# Selected configuration interaction with a rigorous bound on everything left out: 3 electrons in 5 orbitals of the propargyl radical with its C1–C2 bond stretched to 1.40 Å

The propargyl radical (C₃H₃, SMILES C#C[CH2], with its heavy atoms numbered from the left), with its C1–C2 bond stretched from 1.22 to 1.40 Å. It lies in the yz plane. Bond lengths in Å: C1–H4 1.05. We keep 3 electrons in 5 localized ROHF/cc-pVDZ orbitals of the doublet, and freeze the other 18. Filled in the mean field: 1 = σ(C1–H4). Half filled: 2 = px(C1) − px(C3). Empty: 3 = πy*(C1–C2), 4 = σ*(C1–C2), 5 = σ*(C1–H4). The exchange integrals (pq|pq) listed below are rounded up, to keep the repulsion positive.

H = Σ h_pq E_pq + ½ Σ (pq|rs) (E_pq E_rs − δ_qr E_ps), where E_pq = a†_p↑ a_q↑ + a†_p↓ a_q↓. It is defined by these rounded integrals, in units of 10 millihartree, with h_pq = h_qp and (pq|rs) = (qp|rs) = (rs|pq). Any others are zero.
h11 = −190, h22 = −117, h33 = −86, h44 = −42, h55 = −91, h14 = 7, h15 = −10, h45 = −17
(11|11) = 71, (11|22) = 43, (11|33) = 38, (11|44) = 41, (11|55) = 66, (22|22) = 44, (22|33) = 39, (22|44) = 46, (22|55) = 41, (33|33) = 50, (33|44) = 54, (33|55) = 37, (44|44) = 72, (44|55) = 40, (55|55) = 68
(12|12) = 5, (13|13) = 4, (14|14) = 2, (15|15) = 16, (23|23) = 2, (24|24) = 3, (25|25) = 3, (34|34) = 5, (35|35) = 2, (45|45) = 2
(11|14) = −6, (11|15) = 2, (11|45) = −3, (22|15) = 9, (22|45) = −2, (33|14) = 1, (33|15) = 8, (33|45) = −2, (44|14) = 2, (44|15) = 10, (44|45) = −4, (55|14) = −5, (55|15) = −2, (55|45) = −3
(12|24) = 2, (12|25) = 3, (13|34) = 2, (13|35) = 2, (14|45) = 1, (15|45) = −2, (24|25) = 1, (34|35) = 1

Proved bounds are rounded outwards, and the gaps between them come from the printed numbers. Means, estimates and other approximate numbers below are rounded one at a time, so a list of them can miss its exact total in the last digit, and one that shows as zero may just be small.

Let E be the lowest energy of 3 electrons with total spin 1/2. Diagonalizing H among a few configurations gives an upper bound, and second-order perturbation theory estimates what the others add. The aim is to turn that estimate into a lower bound, without using any matrix element between two of the others. Write n1 = E_11, T12 = E_12 + E_21 and so on.

## A cheap bound that depends only on the occupations

Let δn = n − (2, 1, 0, 0, 0), and let X_pq be δn_p for p = q and T_pq for p < q. Let W = ½ Σ (pq|rs) X_pq X_rs, summed over p ≤ q and r ≤ s. Then H − W is a one-electron operator, which is h plus the mean field's Hartree potential, less its Hartree energy and the self-interaction ½ Σ (pr|rq) E_pq:
H − W = −373.5 − 54 δn1 − 15.5 δn2 − 2.5 δn3 + 44 δn4 + 36.5 δn5 − 4 T14 − 22.5 T45
Completing the square on each T in W leaves a screened repulsion between the δn alone. Rounded, with its diagonal lowered until an exact Cholesky factorization shows that W − W′ is a sum of squares, it is
W′ = 26 δn1² + 18.5 δn2² + 21.5 δn3² + 26 δn4² + 27 δn5² + 42 δn1 δn2 + 40 δn1 δn3 + 47 δn1 δn4 + 51 δn1 δn5 + 33 δn2 δn3 + 38 δn2 δn4 + 42 δn2 δn5 + 44 δn3 δn4 + 40 δn3 δn5 + 44 δn4 δn5
Squaring a_p ± a_q and its adjoint shows that ±T_pq is at most n_p + n_q, at most 4 − n_p − n_q, and so at most 2. Bound each T in H − W by the first of these if the mean field puts fewer than two electrons in p and q, by the second if it puts more, and otherwise by 2. Then H ≥ M, where
M = −381.5 − 54 δn1 − 15.5 δn2 − 2.5 δn3 + 21.5 δn4 + 14 δn5 + W′

From here on, write the occupations in a row, and measure energies from that of the mean-field determinant 21000, which is −345. M is −36.5 there, so it is a poor bound by itself. But it is positive for most occupations, and only three of the 30 ways to occupy the orbitals with this spin have M ≤ 0:
21000: −36.5, 20100: −16.5, 20001: −3.5

## Completing the square on the coupling

Let P project on some chosen occupations, with all their spin couplings, and Q on the rest. Take an energy L below the M of all the rest, and let D = Q (M − L) Q and C = Q H P. Then
H − L = (D + C)† D⁻¹ (D + C) + Q (H − M) Q + [P (H − L) P − C† D⁻¹ C].
The first two terms are nonnegative, so E ≥ L whenever the small matrix in brackets is. That matrix is second-order perturbation theory, with M in its denominators in place of the true energies. In each round below, the matrix in brackets was checked to be positive in exact arithmetic, and the upper bound, which is the lowest eigenvalue of PHP rounded up, was checked too. We stop if the two bounds differ by less than 1 millihartree plus 12% of the upper bound's size. Start with P as the occupations just listed.

## Round 1

P has three states. The upper bound is 0.00, and the highest L that works is −3.02. The lowest eigenvector x of the matrix in brackets has its main weights of about 1.00 on 21000.
For the main occupations outside P, the table shows the length v of the part of Hx that has them, the mean energy H̄ of that part, and how much it lowers the energy of x in perturbation theory and in the bound. The table has up to ten of them, those for which its last column is largest.

| occupations | v | H̄ | M | v²/(H̄ − L) | v²/(M − L) |
| --- | --- | --- | --- | --- | --- |
| 11010 | 2.45 | 128.0 | 44 | 0.05 | 0.13 |
| 11001 | 3.74 | 86.5 | 33.5 | 0.16 | 0.38 |
| 01200 | 4.00 | 182.0 | 96.5 | 0.09 | 0.16 |
| 01020 | 2.00 | 305.0 | 134.5 | 0.01 | 0.03 |
| 01002 | 16.00 | 193.0 | 107.5 | 1.31 | 2.32 |

Summed over everything outside P, with unrounded values, the energy of x is lowered by about 1.61 in perturbation theory and by 3.02 in the bound.
In the table, the difference is largest for 11001 and 01002, so move those into P.

## Round 2

P has six states. The upper bound is −1.49, and the highest L that works is −2.03. The lowest eigenvector x of the matrix in brackets has its main weights of about 0.99 on 21000.

| occupations | v | H̄ | M | v²/(H̄ − L) | v²/(M − L) |
| --- | --- | --- | --- | --- | --- |
| 11010 | 3.88 | 127.9 | 44 | 0.12 | 0.33 |
| 01200 | 3.81 | 182.0 | 96.5 | 0.08 | 0.15 |
| 01020 | 1.82 | 305.0 | 134.5 | 0.01 | 0.02 |
| 01011 | 2.87 | 221.0 | 112 | 0.04 | 0.07 |

Summed over everything outside P, with unrounded values, the energy of x is lowered by about 0.24 in perturbation theory and by 0.57 in the bound.
In the table, the difference is largest for 11010 and 01200, so move those into P.

## Round 3

P has nine states. The upper bound is −1.67, and the highest L that works is −1.93. The lowest eigenvector x of the matrix in brackets has its main weights of about 1.00 on 20001.
So L is now limited by a state that is unlike the mean field. What lowers it most is its coupling to 20010, whose M is 8.93 above L.

Summed over everything outside P, with unrounded values, the energy of x is lowered by about 8.24 in perturbation theory and by 62.91 in the bound.
The two bounds are now close, so stop here.

## Result

So −346.93 ≤ E ≤ −346.67 is proved for this Hamiltonian. The window is 0.26 wide (about 2.6 millihartree), against the 1.67 by which the upper bound lies below the mean-field determinant. Diagonalizing in floating point gives E ≈ −346.72, which isn't part of the proof.

# The same method for 3 electrons in 5 orbitals of the propargyl radical with its C1–C2 bond stretched to 1.90 Å

The propargyl radical (C₃H₃, SMILES C#C[CH2], with its heavy atoms numbered from the left), with its C1–C2 bond stretched from 1.22 to 1.90 Å. It lies in the yz plane. Bond lengths in Å: C1–H4 1.05. We keep 3 electrons in 5 localized ROHF/cc-pVDZ orbitals of the doublet, and freeze the other 18. Filled in the mean field: 1 = σ(C1–H4). Half filled: 2 = px(C1). Empty: 3 = πy*(C1–C2), 4 = σ*(C1–C2), 5 = σ*(C1–H4). The exchange integrals (pq|pq) listed below are rounded up, to keep the repulsion positive.

H = Σ h_pq E_pq + ½ Σ (pq|rs) (E_pq E_rs − δ_qr E_ps), where E_pq = a†_p↑ a_q↑ + a†_p↓ a_q↓. It is defined by these rounded integrals, in units of 10 millihartree, with h_pq = h_qp and (pq|rs) = (qp|rs) = (rs|pq). Any others are zero.
h11 = −197, h22 = −133, h33 = −88, h44 = −89, h55 = −97, h14 = 7, h15 = −12, h45 = −11
(11|11) = 69, (11|22) = 50, (11|33) = 35, (11|44) = 39, (11|55) = 64, (22|22) = 55, (22|33) = 37, (22|44) = 46, (22|55) = 46, (33|33) = 46, (33|44) = 47, (33|55) = 32, (44|44) = 63, (44|55) = 36, (55|55) = 66
(12|12) = 7, (13|13) = 4, (14|14) = 3, (15|15) = 14, (23|23) = 2, (24|24) = 3, (25|25) = 4, (34|34) = 4, (35|35) = 2, (45|45) = 2
(11|14) = −6, (11|15) = 3, (11|45) = −3, (22|15) = 10, (22|45) = −3, (33|14) = 1, (33|15) = 6, (33|45) = −1, (44|14) = 3, (44|15) = 8, (44|45) = −3, (55|14) = −5, (55|15) = −2, (55|45) = −3
(12|24) = 2, (12|25) = 4, (13|34) = 1, (13|35) = 2, (15|45) = −2, (24|25) = 1, (34|35) = 1

Let E be the lowest energy of 3 electrons with total spin 1/2.

## A cheap bound that depends only on the occupations

Let δn = n − (2, 1, 0, 0, 0), and let X_pq be δn_p for p = q and T_pq for p < q. Let W = ½ Σ (pq|rs) X_pq X_rs, summed over p ≤ q and r ≤ s. Then H − W is a one-electron operator, which is h plus the mean field's Hartree potential, less its Hartree energy and the self-interaction ½ Σ (pr|rq) E_pq:
H − W = −394 − 57.5 δn1 − 13.5 δn2 − 10 δn3 − 2.5 δn4 + 33 δn5 − 4 T14 + 0.5 T15 − 18 T45
Completing the square on each T in W leaves a screened repulsion between the δn alone. Rounded, with its diagonal lowered until an exact Cholesky factorization shows that W − W′ is a sum of squares, it is
W′ = 25.5 δn1² + 22 δn2² + 20.5 δn3² + 25.5 δn4² + 24.5 δn5² + 46 δn1 δn2 + 36 δn1 δn3 + 41 δn1 δn4 + 50 δn1 δn5 + 33 δn2 δn3 + 39 δn2 δn4 + 44 δn2 δn5 + 42 δn3 δn4 + 34 δn3 δn5 + 39 δn4 δn5
Squaring a_p ± a_q and its adjoint shows that ±T_pq is at most n_p + n_q, at most 4 − n_p − n_q, and so at most 2. Bound each T in H − W by the first of these if the mean field puts fewer than two electrons in p and q, by the second if it puts more, and otherwise by 2. Then H ≥ M, where
M = −403 − 57.5 δn1 − 13.5 δn2 − 10 δn3 − 20.5 δn4 + 15 δn5 + W′

From here on, write the occupations in a row, and measure energies from that of the mean-field determinant 21000, which is −365. M is −38 there, so it is a poor bound by itself. But it is positive for most occupations, and only four of the 30 ways to occupy the orbitals with this spin have M ≤ 0:
21000: −38, 20100: −25, 20010: −36.5, 20001: −7

## Completing the square on the coupling

In each round below, the matrix in brackets was checked to be positive in exact arithmetic, and the upper bound, which is the lowest eigenvalue of PHP rounded up, was checked too. Start with P as the occupations just listed.

## Round 1

P has four states. The upper bound is 0.00, and the highest L that works is −3.24. The lowest eigenvector x of the matrix in brackets has its main weights of about 1.00 on 21000.

| occupations | v | H̄ | M | v²/(H̄ − L) | v²/(M − L) |
| --- | --- | --- | --- | --- | --- |
| 11010 | 2.45 | 83.0 | 9 | 0.07 | 0.49 |
| 11001 | 5.10 | 92.2 | 34.5 | 0.27 | 0.69 |
| 01200 | 4.00 | 174.0 | 97 | 0.09 | 0.16 |
| 01020 | 3.00 | 206.0 | 76 | 0.04 | 0.11 |
| 01002 | 14.00 | 192.0 | 107 | 1.00 | 1.78 |

Summed over everything outside P, with unrounded values, the energy of x is lowered by about 1.48 in perturbation theory and by 3.23 in the bound.
In the table, the difference is largest for 11010, 11001 and 01002, so move those into P.

## Round 2

P has nine states. The upper bound is −1.46, and the highest L that works is −1.79. The lowest eigenvector x of the matrix in brackets has its main weights of about 0.99 on 21000.

| occupations | v | H̄ | M | v²/(H̄ − L) | v²/(M − L) |
| --- | --- | --- | --- | --- | --- |
| 01200 | 3.85 | 174.0 | 97 | 0.08 | 0.15 |
| 01020 | 3.01 | 206.0 | 76 | 0.04 | 0.12 |
| 01011 | 2.16 | 172.6 | 80.5 | 0.03 | 0.06 |

Summed over everything outside P, with unrounded values, the energy of x is lowered by about 0.15 in perturbation theory and by 0.32 in the bound.
In the table, the difference is largest for 01200, 01020 and 01011, so move those into P.

## Round 3

P has 13 states. The upper bound is −1.62, and the highest L that works is −1.63. The lowest eigenvector x of the matrix in brackets has its main weights of about 0.99 on 21000.

Summed over everything outside P, with unrounded values, the energy of x is lowered by about 0.00 in perturbation theory and by 0.00 in the bound.
The two bounds are now close, so stop here.

## Result

So −366.63 ≤ E ≤ −366.62 is proved for this Hamiltonian. The window is 0.01 wide (about 0.10 millihartree), against the 1.62 by which the upper bound lies below the mean-field determinant. Diagonalizing in floating point gives E ≈ −366.62, which isn't part of the proof.

# The same method for 3 electrons in 5 orbitals of the propargyl radical with its C1–C2 bond stretched to 2.70 Å

The propargyl radical (C₃H₃, SMILES C#C[CH2], with its heavy atoms numbered from the left), with its C1–C2 bond stretched from 1.22 to 2.70 Å. It lies in the yz plane. Bond lengths in Å: C1–H4 1.05. We keep 3 electrons in 5 localized ROHF/cc-pVDZ orbitals of the doublet, and freeze the other 18. Filled in the mean field: 1 = σ(C1–H4). Half filled: 2 = px(C1). Empty: 3 = py(C2), 4 = sp(C1), 5 = σ*(C1–H4). The exchange integrals (pq|pq) listed below are rounded up, to keep the repulsion positive.

H = Σ h_pq E_pq + ½ Σ (pq|rs) (E_pq E_rs − δ_qr E_ps), where E_pq = a†_p↑ a_q↑ + a†_p↓ a_q↓. It is defined by these rounded integrals, in units of 10 millihartree, with h_pq = h_qp and (pq|rs) = (qp|rs) = (rs|pq). Any others are zero.
h11 = −189, h22 = −130, h33 = −40, h44 = −126, h55 = −95, h14 = 9, h15 = −10, h45 = −18
(11|11) = 63, (11|22) = 51, (11|33) = 17, (11|44) = 49, (11|55) = 59, (22|22) = 55, (22|33) = 19, (22|44) = 52, (22|55) = 44, (33|33) = 60, (33|44) = 25, (33|55) = 15, (44|44) = 67, (44|55) = 41, (55|55) = 66
(12|12) = 9, (14|14) = 7, (15|15) = 13, (24|24) = 4, (25|25) = 4, (34|34) = 1, (45|45) = 2
(11|14) = −8, (11|15) = 3, (11|45) = −4, (22|15) = 10, (22|45) = −2, (33|14) = 2, (33|15) = 2, (44|14) = 4, (44|15) = 10, (44|45) = −3, (55|14) = −8, (55|15) = −6, (55|45) = −3
(12|24) = 2, (12|25) = 5, (14|15) = 1, (14|45) = 2, (15|45) = −2, (24|25) = 1

Let E be the lowest energy of 3 electrons with total spin 1/2.

## A cheap bound that depends only on the occupations

Let δn = n − (2, 1, 0, 0, 0), and let X_pq be δn_p for p = q and T_pq for p < q. Let W = ½ Σ (pq|rs) X_pq X_rs, summed over p ≤ q and r ≤ s. Then H − W is a one-electron operator, which is h plus the mean field's Hartree potential, less its Hartree energy and the self-interaction ½ Σ (pr|rq) E_pq:
H − W = −380.5 − 58 δn1 − 9 δn2 − 17.5 δn3 − 16.5 δn4 + 24.5 δn5 − 5 T14 + 4 T15 − 26 T45
Completing the square on each T in W leaves a screened repulsion between the δn alone. Rounded, with its diagonal lowered until an exact Cholesky factorization shows that W − W′ is a sum of squares, it is
W′ = 25.5 δn1² + 23 δn2² + 29 δn3² + 25.5 δn4² + 26 δn5² + 48 δn1 δn2 + 18 δn1 δn3 + 48 δn1 δn4 + 50 δn1 δn5 + 18 δn2 δn3 + 44 δn2 δn4 + 47 δn2 δn5 + 22 δn3 δn4 + 18 δn3 δn5 + 45 δn4 δn5
Squaring a_p ± a_q and its adjoint shows that ±T_pq is at most n_p + n_q, at most 4 − n_p − n_q, and so at most 2. Bound each T in H − W by the first of these if the mean field puts fewer than two electrons in p and q, by the second if it puts more, and otherwise by 2. Then H ≥ M, where
M = −398.5 − 58 δn1 − 9 δn2 − 17.5 δn3 − 42.5 δn4 − 1.5 δn5 + W′

From here on, write the occupations in a row, and measure energies from that of the mean-field determinant 21000, which is −352. M is −46.5 there, so it is a poor bound by itself. But it is positive for most occupations, and only eight of the 30 ways to occupy the orbitals with this spin have M ≤ 0:
21000: −46.5, 20100: −21, 20010: −75.5, 20001: −37, 11010: −28, 10020: −50, 10011: −19.5, 01020: −3.5

## Completing the square on the coupling

In each round below, the matrix in brackets was checked to be positive in exact arithmetic, and the upper bound, which is the lowest eigenvalue of PHP rounded up, was checked too. Start with P as the occupations just listed.

## Round 1

P has ten states. The upper bound is −11.22, and the highest L that works is −18.04. The lowest eigenvector x of the matrix in brackets has its main weights of about 0.77 on 20010 and 0.22 on 20001.
So L is now limited by a state that is unlike the mean field. What lowers it most is its coupling to 10002, whose M is 42.04 above L, though that gives under half of the total lowering.

| occupations | v | H̄ | M | v²/(H̄ − L) | v²/(M − L) |
| --- | --- | --- | --- | --- | --- |
| 12000 | 4.09 | 51.0 | 3 | 0.24 | 0.80 |
| 10200 | 0.03 | 177.0 | 126 | 0.00 | 0.00 |
| 10002 | 11.16 | 144.0 | 24 | 0.77 | 2.96 |
| 02010 | 7.87 | 121.0 | 20.5 | 0.45 | 1.61 |
| 02001 | 4.46 | 136.0 | 61 | 0.13 | 0.25 |
| 00021 | 3.53 | 152.0 | 4 | 0.07 | 0.57 |
| 00012 | 10.68 | 182.0 | 39.5 | 0.57 | 1.98 |

Summed over everything outside P, with unrounded values, the energy of x is lowered by about 2.23 in perturbation theory and by 8.16 in the bound.
In the table, the difference is largest for 12000, 10002, 02010, 00021 and 00012, so move those into P.

## Round 2

P has 15 states. The upper bound is −12.94, and the highest L that works is −13.44. The lowest eigenvector x of the matrix in brackets has its main weights of about 0.79 on 20010 and 0.19 on 20001.
So L is now limited by a state that is unlike the mean field. What lowers it most is its coupling to 02001, whose M is 74.44 above L.

Summed over everything outside P, with unrounded values, the energy of x is lowered by about 0.27 in perturbation theory and by 0.54 in the bound.
The two bounds are now close, so stop here.

## Result

So −365.44 ≤ E ≤ −364.94 is proved for this Hamiltonian. The window is 0.50 wide (about 5.0 millihartree), against the 12.94 by which the upper bound lies below the mean-field determinant. Diagonalizing in floating point gives E ≈ −365.18, which isn't part of the proof.